A Landau-level droplet of nine bosons at L = 14 with Coulomb repulsion: bounds from smaller clusters

Nine bosons in the plane are restricted to one Landau level, with orbitals of angular momentum 0, 1, 2, … and total angular momentum L = 14, which leaves 123 states. A pair of relative angular momentum m (even) has the energy V_m = (2m − 1)!!/(2m)!!, which is 1/r in the lowest level, scaled. Bound the least interaction energy E.

Bounds are rounded outwards (lower ones down, upper ones up), the certificate's constant down, and the first term of each S(x) up. Gaps come from the printed numbers.

The energy is Σ V_m n_m, where n_m ≥ 0 is the mean number of pairs with that m, so conditions on the n_m bound it from below. The m of the 36 pairs sum to 9/2 times the part of L that isn't in the centre of mass, so Σ m n_m ≤ 9·14/2 = 63, a mean m ≤ 7/4. The optimum, on the convex hull of V_m, is n₀ = 4.5 and n₂ = 31.5, with V₀ = 1 and V₂ = 3/8, so E ≥ 4.5·1 + 31.5·(3/8) → 16.31.

The guiding-centre structure factor at wave number √x is a mean square. Averaged over directions, that says S(x) = 4.5 exp(x/2) + Σ n_m L_m(x) ≥ 0, with Laguerre's L_m. With the first term rounded up, that optimum has S(1.5) ≈ 9.53 + 4.5·1.000 + 31.5·(−0.875) ≈ −13.5. Imposing it at 19 points up to x = 5 gives 19.19, at n₀ ≈ 10.00, n₂ ≈ 20.50 and n₄ ≈ 5.50 (rounded afterwards). The rounded certificate is V_m ≥ 0.787 − 0.113 m + 0.213 L_m(1.5) for m = 0, 2, …, 14, so E ≥ 36·0.787 − 0.113·63 − 0.213·9.53 ≥ 19.18. The unrounded certificate, which isn't printed, proves the stronger 19.19.

Clusters give another bound. Let e_k(M) be the least energy of k particles with angular momentum M. Any k of the nine have the same energy per pair as the whole, and a mean internal M ≤ 14(k − 1)/8, so the lower convex hull of e_k over all M ≤ 14 bounds that energy. Only M near the mean are listed, but the hull also takes in the others, bounded by diagonalization or by the hull for k − 1.
k = 3, mean M ≤ 7/2: for M = 0 to 8, e₃ ≥ 3, 3, 2.0625, 1.5937, 1.5937, 1.5395, 0.9897, 0.9897, 0.9259. The one internal state at M = 3 has (3 V₀ + 9 V₂)/4. The hull rests on M = 3 and 6, so E ≥ (36/3)·[(5/6)·1.5937 + (1/6)·0.9897] ≥ 17.91.
k = 4, mean M ≤ 21/4: for M = 1 to 10, e₄ ≥ 5.9999, 4.7499, 4.1249, 3.4999, 3.4999, 2.9901, 2.8753, 2.4446, 2.4446, 2.3707. The hull rests on M = 4 and 8, so E ≥ (36/6)·[(11/16)·3.4999 + (5/16)·2.4446] ≥ 19.02.
k = 5, mean M ≤ 7: for M = 2 to 12, e₅ ≥ 8.4374, 7.6562, 6.8749, 6.0937, 6.0172, 5.738, 5.028, 4.8664, 4.5121, 4.5121, 4.048. The hull rests on M = 5 and 8, so E ≥ (36/10)·[(1/3)·6.0937 + (2/3)·5.028] ≥ 19.37.
k = 6, mean M ≤ 35/4: for M = 4 to 13, e₆ ≥ 11.2499, 10.3124, 9.3749, 9.3749, 8.6885, 8.2104, 7.7166, 7.596, 7.0676, 7.0676. The hull rests on M = 6 and 10, so E ≥ (36/15)·[(5/16)·9.3749 + (11/16)·7.7166] ≥ 19.76.
k = 7, mean M ≤ 21/2: for M = 6 to 14, e₇ ≥ 14.4374, 13.3437, 13.3437, 12.7041, 11.9225, 11.4976, 10.9796, 10.8929, 10.2357. The hull rests on M = 10 and 12, so E ≥ (36/21)·[(3/4)·11.9225 + (1/4)·10.9796] ≥ 20.03.
k = 8, mean M ≤ 49/4: for M = 8 to 14, e₈ ≥ 17.9999, 17.9999, 17.2333, 16.4379, 15.8266, 15.4703, 14.7701. The hull rests on M = 12 and 14, so E ≥ (36/28)·[(7/8)·15.8266 + (1/8)·14.7701] ≥ 20.17.

From above, the best single configuration, in the orbitals 1⁸ 6¹ (exponents are occupations), has n₀, n₂, …, n₁₄ ≈ 14.88, 17.38, 0.63, 3.13, 0, 0, 0, 0 and, from all its unrounded n_m, E ≤ 22.27. Diagonalization gives 11.98, 18.47, 3.78, 1.61, 0.16, 0.003, 3×10⁻⁵, 2×10⁻⁷ and E ≤ 20.34.
bound | largest matrix | E ≥ | gap/20.34 | time
pairs | 1 | 16.31 | 20% | –
pairs and S(x) | 1 | 19.19 | 5.7% | 2 ms
k = 3 | 10 | 17.91 | 12% | 8 ms
k = 4 | 23 | 19.02 | 6.5% | 9 ms
k = 5 | 47 | 19.37 | 4.8% | 10 ms
k = 6 | 90 | 19.76 | 2.9% | 20 ms
k = 7 | 105 | 20.03 | 1.5% | 10 ms
k = 8 | 116 | 20.17 | 0.84% | 10 ms

For L = 11 to 16, the best of these methods, rerun at each L, put E in [22.05, 22.57], [21.39, 21.60], [20.78, 20.95], [20.17, 20.34], [19.58, 19.91], [18.99, 19.15]. So it falls strictly on reaching L = 12, 13, 14, 15 and 16, where the lowest state can't be a centre-of-mass excitation.